Bottom of the lowest band, from local energies, in a tetragonal lattice with space group P4/mcc

A particle in the infinite continuum has H = −∇² + V, where

V = −C₁ + C₂
C₁ = cos x + cos y
C₂ = sin 2x sin y cos z − sin x sin 2y cos z

The coordinates are the phases bᵢ·r of the cell's reciprocal basis, so ∇² = ∂x² + ∂y² + 0.75∂z², with energies in units of ħ²b₁²/2m. Reciprocal vectors G = (h, j, l) have integer entries, and |G|² = h² + j² + 0.75l². Bound the least energy E₀, which is measured from V's mean.

Bounds are rounded outwards (lower ones down, upper ones up). Percentages come from the printed numbers.

Term by term V ≥ −(1×2 + 1×2) = −4, and subdividing the cell proves V ≥ v = −2.01. To improve on E₀ ≥ −2.01, write H = (∇ + ∇S)†·(∇ + ∇S) + ε, with S real and periodic. Here ε = V + ∇²S − |∇S|² is the local energy of exp(−S). The first term is nonnegative and annihilates exp(−S), so min ε ≤ E₀ ≤ max ε (Barta).

Build S from C₁ and C₂. Each symmetrized wave C below has −∇²C = tC, so its coefficient in ∇Cᵢ·∇Cⱼ is that in CᵢCⱼ times (tᵢ + tⱼ − t)/2.

wave | t | size at most
C₁ | 1 | 2
C₂ | 5.75 | 2
C₃ = cos x cos y | 2 | 1
C₄ = cos 2z | 3 | 1
C₅ = cos 2x + cos 2y | 4 | 2
C₆ = cos x cos y cos 2z | 5 | 1
C₇ = cos 2x cos 2z + cos 2y cos 2z | 7 | 2
C₈ = cos 3x cos y + cos x cos 3y | 10 | 2
C₉ = sin 3x sin y cos z − sin x sin 3y cos z | 10.75 | 2
C₁₀ = cos 3x cos y cos 2z + cos x cos 3y cos 2z | 13 | 2
C₁₁ = cos 4x + cos 4y | 16 | 2
C₁₂ = cos 3x cos 3y | 18 | 1
C₁₃ = cos 4x cos 2z + cos 4y cos 2z | 19 | 2
C₁₄ = cos 4x cos 2y + cos 2x cos 4y | 20 | 2
C₁₅ = cos 3x cos 3y cos 2z | 21 | 1
C₁₆ = cos 4x cos 2y cos 2z + cos 2x cos 4y cos 2z | 23 | 2

C₁² = 1 + 2 C₃ + (1/2) C₅, so |∇C₁|² = 1 − (1/2) C₅
C₁C₂ = (1/2) C₉, so ∇C₁·∇C₂ = −C₉
C₂² = 1/4 − (1/4) C₃ + (1/4) C₄ − (1/8) C₅ − (1/4) C₆ − (1/8) C₇ + (1/4) C₈ + (1/4) C₁₀ − (1/8) C₁₁ − (1/4) C₁₂ − (1/8) C₁₃ + (1/8) C₁₄ − (1/4) C₁₅ + (1/8) C₁₆, so |∇C₂|² = 23/16 − (19/16) C₃ + (17/16) C₄ − (15/32) C₅ − (13/16) C₆ − (9/32) C₇ + (3/16) C₈ − (3/16) C₁₀ + (9/32) C₁₁ + (13/16) C₁₂ + (15/32) C₁₃ − (17/32) C₁₄ + (19/16) C₁₅ − (23/32) C₁₆

For S = s₁C₁ + s₂C₂, ε has mean −s₁² − 1.4375 s₂², and its terms include C₁ times −1 − s₁ and C₂ times 1 − 5.75 s₂.

The coefficients −1 and 4/23 would make ∇²S cancel V. Tuned for a term-by-term estimate, S = −0.33 C₁ + 0.17 C₂ gives
ε = −0.15044375 − 0.67 C₁ + 0.0225 C₂ + 0.03431875 C₃ − 0.03070625 C₄ + 0.067996875 C₅ + 0.02348125 C₆ + 0.008128125 C₇ − 0.00541875 C₈ − 0.1122 C₉ + 0.00541875 C₁₀ − 0.008128125 C₁₁ − 0.02348125 C₁₂ − 0.013546875 C₁₃ + 0.015353125 C₁₄ − 0.03431875 C₁₅ + 0.020771875 C₁₆.
The waves add up to at most 2.0453 in size, so E₀ ≥ −2.196, which is no better than v.

Tuned for the true minimum, S = −0.54 C₁ + 0.12 C₂ gives
ε = −0.3123 − 0.46 C₁ + 0.31 C₂ + 0.0171 C₃ − 0.0153 C₄ + 0.15255 C₅ + 0.0117 C₆ + 0.00405 C₇ − 0.0027 C₈ − 0.1296 C₉ + 0.0027 C₁₀ − 0.00405 C₁₁ − 0.0117 C₁₂ − 0.00675 C₁₃ + 0.00765 C₁₄ − 0.0171 C₁₅ + 0.01035 C₁₆.
At (0, 0, 0), ε ≈ −0.920, and subdivision proves −0.961 ≤ ε ≤ 0.93 everywhere.

Since min ε is concave in S, it can be maximized numerically, and then proved by subdivision. The listed waves join S in order of their terms' sizes in the last ε above. The shortfall is measured from the upper end of −0.77512 ≤ E₀ ≤ −0.77511, which Ritz's method and a Schur complement give in 552 fully symmetric functions (the ground state is positive, so it has that symmetry).

waves in S | rounded coefficients of C₁, C₂ | E₀ ≥ | relative shortfall | time
C₁ and C₂ | −0.54, 0.12 | −0.961 | 24% | 0.6 s
+ C₅, C₉ | −0.68, 0.15 | −0.877 | 13% | 2.5 s
+ C₃, C₁₅, C₁₆ | −0.68, 0.15 | −0.861 | 11% | 3.6 s
+ C₄, C₆, C₁₂, C₁₃, C₁₄ | −0.70, 0.15 | −0.837 | 8.0% | 0.7 s
+ C₇, C₈, C₁₀, C₁₁ | −0.73, 0.15 | −0.817 | 5.4% | 0.8 s
+ 16 more from the previous row's ε | −0.82, 0.17 | −0.7808 | 0.73% | 1.3 s

Add one wave to C₁ and C₂ and optimize again, for six of the 14 others. C₄ with a rounded coefficient of −0.0043 gives E₀ ≥ −0.951 (removing 5.4% of the shortfall) and C₅ with 0.023 gives −0.914 (25%). C₃, C₉, C₁₅ and C₁₆ each remove little or nothing.

Second-order perturbation theory gives −1²×1/1 − 1²×(1/4)/5.75 ≈ −1.043, which is provably too low, by about 35% of |E₀|.